Weighted clusters for the spin-1/2 XXZ model in a field on the square-octagon lattice with the short diagonals of its octagons, J = (1, 1, 1), Δ = 2, h = 3.5

Spins 1/2 sit on the infinite square-octagon lattice with the short diagonals of its octagons. Its 2D cell has four sites (A1 to A4), and A4(1,0) is A4 shifted by (1,0) cells. Each cell's 14 bonds form three symmetry classes:
class 1, J₁ = 1: A1–A2, A1–A4(1,0), A2–A3, A3–A4(1,0) (making squares)
class 2, J₂ = 1: A1–A3(0,−1), A2–A4 (making dimers)
class 3, J₃ = 1: A1–A2(1,0), A1–A2(0,−1), A1–A4, A1–A4(1,−1), A2–A3(−1,0), A2–A3(0,−1), A3–A4, A3–A4(1,1) (short diagonals, making separate nets)
H = Σ J (SˣᵢSˣⱼ + SʸᵢSʸⱼ + Δ SᶻᵢSᶻⱼ) − h Σ Sᶻᵢ counts each bond once, with Δ = 2, h = 3.5 and ħ = 1. Bound the ground-state energy per site, e.

Bounds are rounded outwards (lower ones down, upper ones up). Unless stated otherwise, gaps and percentages come from the printed numbers.

Let t₁, t₂, t₃ be the means of ⟨SˣSˣ + SʸSʸ⟩ over each class, z₁, z₂, z₃ those of ⟨SᶻSᶻ⟩ over each class and m that of ⟨Sᶻ⟩ over the sites. Then e = t₁ + 0.5 t₂ + 2t₃ + 2z₁ + z₂ + 4z₃ − 3.5 m. Let each bond take the field 0.5 |J| from each end. One bond splits by its total Sᶻ, with levels −1, 0, 0, 1. Term by term, e ≥ −(7/2) × 1 = −3.5000.

Any state bounds e from above. These repeat a unit along the given cell vectors, perhaps with commuting or disjoint gates on top, so that interval arithmetic can evaluate them on the infinite lattice.
optimized unit | repeated by | e ≤
four unentangled spins | (1,0) (0,1) | −1.25 + 10⁻⁶
four spins with 14 commuting gates exp(−iθSᶻSᶻ), one a bond, in local axes | (1,0) (0,1) | −1.3332
one 16-site cluster | (2,−2) (1,1) | −1.3045
one 16-site cluster joined by three 4-site gates | (2,0) (1,−2) | −1.3268

For Anderson's cluster bound, spread one cell's total couplings, 4 for t₁, 2 for t₂, 8 for t₃, 8 for z₁, 4 for z₂, 16 for z₃ and −14 for m, over the matching terms in a cluster, to make an operator W. Averaged over its symmetry copies, ⟨W⟩ = 4e in the ground state, so e ≥ λ/4 for its lowest eigenvalue λ. The weights can be tuned, and other terms added with weights that cancel over equivalent places, since neither changes that average. These are six of 50 clusters tried with tuned weights, each the best trade-off of bound and simplicity in its size range, except III, picked as a weaker contrast:
I, A1 with four of its seven neighbours: A1, A2, A4(1,0), A4, A2(1,0)
II, A1 with six of its seven neighbours: A1, A2, A4(1,0), A4, A2(1,0), A2(0,−1), A4(1,−1)
III, a class-3 square with four of its 16 neighbours: A1, A4, A3(−1,−1), A2(0,−1), A2, A1(−1,0), A3(0,−1), A4(0,−1)
IV, A1 with its seven neighbours and one further site: A1, A3(0,−1), A2(0,−1), A4(1,−1), A3(0,−2), A2, A4(1,0), A4, A2(1,0)
V, a class-3 square with eight of its 16 neighbours: A1, A4, A3, A2(1,0), A2, A4(1,0), A1(0,1), A3(0,−1), A1(1,0), A1(−1,0), A3(1,0), A3(−1,0)
VI, A1 with its seven neighbours and six further sites: A1, A3(0,−1), A2, A4(1,0), A3, A1(0,1), A4, A2(1,0), A2(0,−1), A4(1,−1), A4(0,−1), A2(1,−1), A1(1,0), A1(−1,0)

The table has certified lower bounds on e, with the number of free weights in brackets. The gap is from a row's best bound to the best trial state's energy, relative to that energy's magnitude, 1.3332.
cluster | sites | bonds by class | equal weights | tuned weights | added pair terms | added three-site terms | gap | seconds
I | 5 | 2+2+2 | −2.5839 | −1.6572 (2) | none free | none free | 24% | 0.2
II | 7 | 2+2+4 | −2.6464 | −1.4985 (5) | −1.4924 (7) | −1.4916 (11) | 12% | 0.5
III | 8 | 4+4+8 | −1.5277 | none free | none free | none free | 15% | 0.3
IV | 9 | 4+3+8 | −2.0215 | −1.4308 (15) | −1.4264 (21) | −1.3759 (66) | 3.2% | 3
V | 12 | 8+4+12 | −1.9953 | −1.4137 (12) | −1.4043 (20) | −1.3551 (78) | 1.6% | 16
VI | 14 | 8+6+16 | −1.7412 | −1.3961 (34) | −1.3870 (76) | not run | 4.0% | 37
On V, tuned weights close 88% of the gap from −1.9953, added pair terms 1.4% and added three-site terms 7.4%. The 7 sites of II beat the 8 of III by 0.0361.

Number the sites of II from 1 to 7. Each row's terms share its weight evenly.
for | terms | equal weight | mean in a ground state of that W | tuned weight
t₁ | 1–2, 1–3 | 4 | −0.094 | 4
t₂ | 2–4, 3–5 | 2 | 0.009 | 2
t₃ | 1–4, 1–5 | 4 | −0.094 | 4.33
t₃ | 1–6, 1–7 | 4 | −0.089 | 3.67
z₁ | 1–2, 1–3 | 8 | −0.228 | 8
z₂ | 2–4, 3–5 | 4 | 0.241 | 4
z₃ | 1–4, 1–5 | 8 | −0.228 | 13.09
z₃ | 1–6, 1–7 | 8 | −0.227 | 2.91
m | 1 | −2 | −0.446 | −7.33
m | 2, 3 | −4 | 0.491 | −1.64
m | 4, 5 | −4 | 0.491 | −3.68
m | 6, 7 | −4 | 0.492 | −1.35
Equal weights let m be −0.446 on site 1 but 0.492 on the equivalent site 6. Tuning gives these two terms the weights −7.3 and −0.68, and both means become 0.152 in a mixture of the tuned W's lowest states. For total Sᶻ = 1/2, 3/2, 5/2, 7/2, W's lowest levels are −5.9937, −5.7971, −5.9952, 0.0000, and no other sector goes below the least of them. With these rounded weights, interval Cholesky factorization proves W ≥ −5.9953, so e ≥ −1.4989. The table's −1.4985 comes from a separate certificate, with the weights tuned to seven decimals.

That optimum still tells apart operators that the lattice makes equivalent. Added terms equalize the sets (a) and (b) in turn.
set | added terms | mean just before its turn | weight
(a) | SˣSˣ + SʸSʸ on 2–3 | 0.045 | −0.24
(a) | SˣSˣ + SʸSʸ on 6–7 | 0.208 | 0.24
(b) | Sᶻ₂Sᶻ₃ | 0.097 | −0.16
(b) | Sᶻ₆Sᶻ₇ | 0.183 | 0.16
The twelve earlier weights are now 4, 2, 4.06, 3.94, 8, 4, 12.52, 3.48, −7.34, −1.63, −3.39, −1.64. With this rounding, W ≥ −5.9709, so e ≥ −1.4928, a gain of 0.0061. With unrounded weights, the two steps bring 54% and 46% of the gain. The table's −1.4924 comes from a separate certificate, with the weights tuned to seven decimals.

The best lower bound is the table's entry for V with added three-site terms, whose certificate isn't printed. So −1.3551 ≤ e ≤ −1.3332, which is 0.0832 to 0.1051 below the unentangled state's −1.25. Diagonalizing 16 sites with periods (2,0) (0,2) gives an uncertified −1.3425.
uncertified mean | optimum of cluster V | best trial state | difference × coefficient in e
t₁ | −0.0822 | −0.0509 | 0.0313
t₂ | 0.0245 | 0.0111 | −0.0067
t₃ | −0.1133 | −0.0546 | 0.1174
z₁ | −0.1668 | −0.2349 | −0.1362
z₂ | 0.1408 | 0.2325 | 0.0917
z₃ | −0.1778 | −0.2353 | −0.2300
m | 0.0442 | 0.0000 | 0.1547
The last column adds up to 0.0222, which differs from cluster V's gap of 0.0219 owing to rounding.

Retuning cluster V, without added terms, at other values of h gives these bounds, beside some of its uncertified means:
h | e ≥ | m
0.5 | −1.3540 | 0.01
1.5 | −1.3623 | 0.01
2.5 | −1.3786 | 0.02
4.5 | −1.5158 | 0.14
5.5 | −1.6915 | 0.21
7.5 | −2.2394 | 0.33
Used as a trial state at another h, the original ground state has energy e + (−m)(h − 3.5), which can't be below that row's bound. Since e ≤ −1.3332, h = 5.5 gives m ≤ (−1.6915 + 1.3332)/(−2) ≤ 0.180 and h = 0.5 gives m ≥ (−1.3540 + 1.3332)/3 ≥ −0.007.